Testing six moments of four fermion modes

The c are fermion operators, and n = c†c. Does any state have these means?
  (a) ⟨n₃⟩ = 0.38, ⟨n₄⟩ = 0.88, ⟨n₁n₄⟩ = 0.42, ⟨n₂n₃⟩ = 0.28, ⟨n₃c†₁c₄⟩ = 0.36, ⟨c†₁c†₃c₄c₂⟩ = 0.16
  (b) ⟨n₃⟩ = 0.4, ⟨n₄⟩ = 0.55, ⟨n₁n₄⟩ = 0.1, ⟨n₂n₃⟩ = 0.25, ⟨n₃c†₁c₄⟩ = 0.3, ⟨c†₁c†₃c₄c₂⟩ = 0.25
  (c) ⟨n₃⟩ = 0.8, ⟨n₄⟩ = 0.5, ⟨n₁n₄⟩ = 0.3, ⟨n₂n₃⟩ = 0.1, ⟨n₃c†₁c₄⟩ = 0.4, ⟨c†₁c†₃c₄c₂⟩ = 0.2
  (d) ⟨n₃⟩ = 0.9, ⟨n₄⟩ = 0.7, ⟨n₁n₄⟩ = 0, ⟨n₂n₃⟩ = 0.4, ⟨n₃c†₁c₄⟩ = −0.5, ⟨c†₁c†₃c₄c₂⟩ = 0.5

(a) For A = x₁·c†₁c₄ + x₂·c†₂c₃ + x₃·n₃ with real x, every state has ⟨A†A⟩ = xᵀMx ≥ 0 (the G condition). Here Mᵢⱼ is the real part of ⟨Oᵢ†Oⱼ⟩, for the operators O in A. The given means are real, so the adjoint of each operator has the same mean:
  M₁₁ = ⟨n₄⟩ − ⟨n₁n₄⟩; M₁₂ = −⟨c†₁c†₃c₄c₂⟩; M₁₃ = ⟨n₃c†₁c₄⟩
  M₂₂ = ⟨n₃⟩ − ⟨n₂n₃⟩; M₂₃ = 0
  M₃₃ = ⟨n₃⟩
With the given numbers, M = [[0.46, −0.16, 0.36], [−0.16, 0.1, 0], [0.36, 0, 0.38]]. No principal 2 × 2 minor is negative. Completing squares,
  50xᵀMx = (1/5)(−8x₁ + 5x₂)² + (3/85)(17x₁ + 30x₃)² − (217/17)x₃².

The squared forms are independent, so a negative coefficient makes xᵀMx negative for some x, and no state has these means. For example, A = −n₃ + c†₁c₄ + c†₂c₃ demands 2⟨n₃⟩ + ⟨n₄⟩ − ⟨n₁n₄⟩ − ⟨n₂n₃⟩ − 2⟨n₃c†₁c₄⟩ − 2⟨c†₁c†₃c₄c₂⟩ ≥ 0, but 2·0.38 + 0.88 − 0.42 − 0.28 − 2·0.36 − 2·0.16 = −0.1.

(b) With the given numbers, M = [[0.45, −0.25, 0.3], [−0.25, 0.15, 0], [0.3, 0, 0.4]]. Completing squares,
  20xᵀMx = (1/3)(−5x₁ + 3x₂)² + (2/3)(x₁ + 9x₃)² − 46x₃².

No state has these means: A = −n₃ + c†₁c₄ + c†₂c₃ demands 2⟨n₃⟩ + ⟨n₄⟩ − ⟨n₁n₄⟩ − ⟨n₂n₃⟩ − 2⟨n₃c†₁c₄⟩ − 2⟨c†₁c†₃c₄c₂⟩ ≥ 0, but 2·0.4 + 0.55 − 0.1 − 0.25 − 2·0.3 − 2·0.25 = −0.1.

(c) With the given numbers, M = [[0.2, −0.2, 0.4], [−0.2, 0.7, 0], [0.4, 0, 0.8]]. Completing squares,
  10xᵀMx = 2(x₁ + 2x₃)² + (1/7)(−2x₁ + 7x₂)² − (4/7)x₁².

No state has these means: A = −n₃ + 2c†₁c₄ + c†₂c₃ demands 2⟨n₃⟩ + 4⟨n₄⟩ − 4⟨n₁n₄⟩ − ⟨n₂n₃⟩ − 4⟨n₃c†₁c₄⟩ − 4⟨c†₁c†₃c₄c₂⟩ ≥ 0, but 2·0.8 + 4·0.5 − 4·0.3 − 0.1 − 4·0.4 − 4·0.2 = −0.1.

(d) With the given numbers, M = [[0.7, −0.5, −0.5], [−0.5, 0.5, 0], [−0.5, 0, 0.9]]. Completing squares,
  10xᵀMx = 5(−x₁ + x₂)² + (1/2)(2x₁ − 5x₃)² − (7/2)x₃².

No state has these means: A = n₃ + 2c†₁c₄ + 2c†₂c₃ demands 5⟨n₃⟩ + 4⟨n₄⟩ − 4⟨n₁n₄⟩ − 4⟨n₂n₃⟩ + 4⟨n₃c†₁c₄⟩ − 8⟨c†₁c†₃c₄c₂⟩ ≥ 0, but 5·0.9 + 4·0.7 − 4·0.4 + 4·(−0.5) − 8·0.5 = −0.3.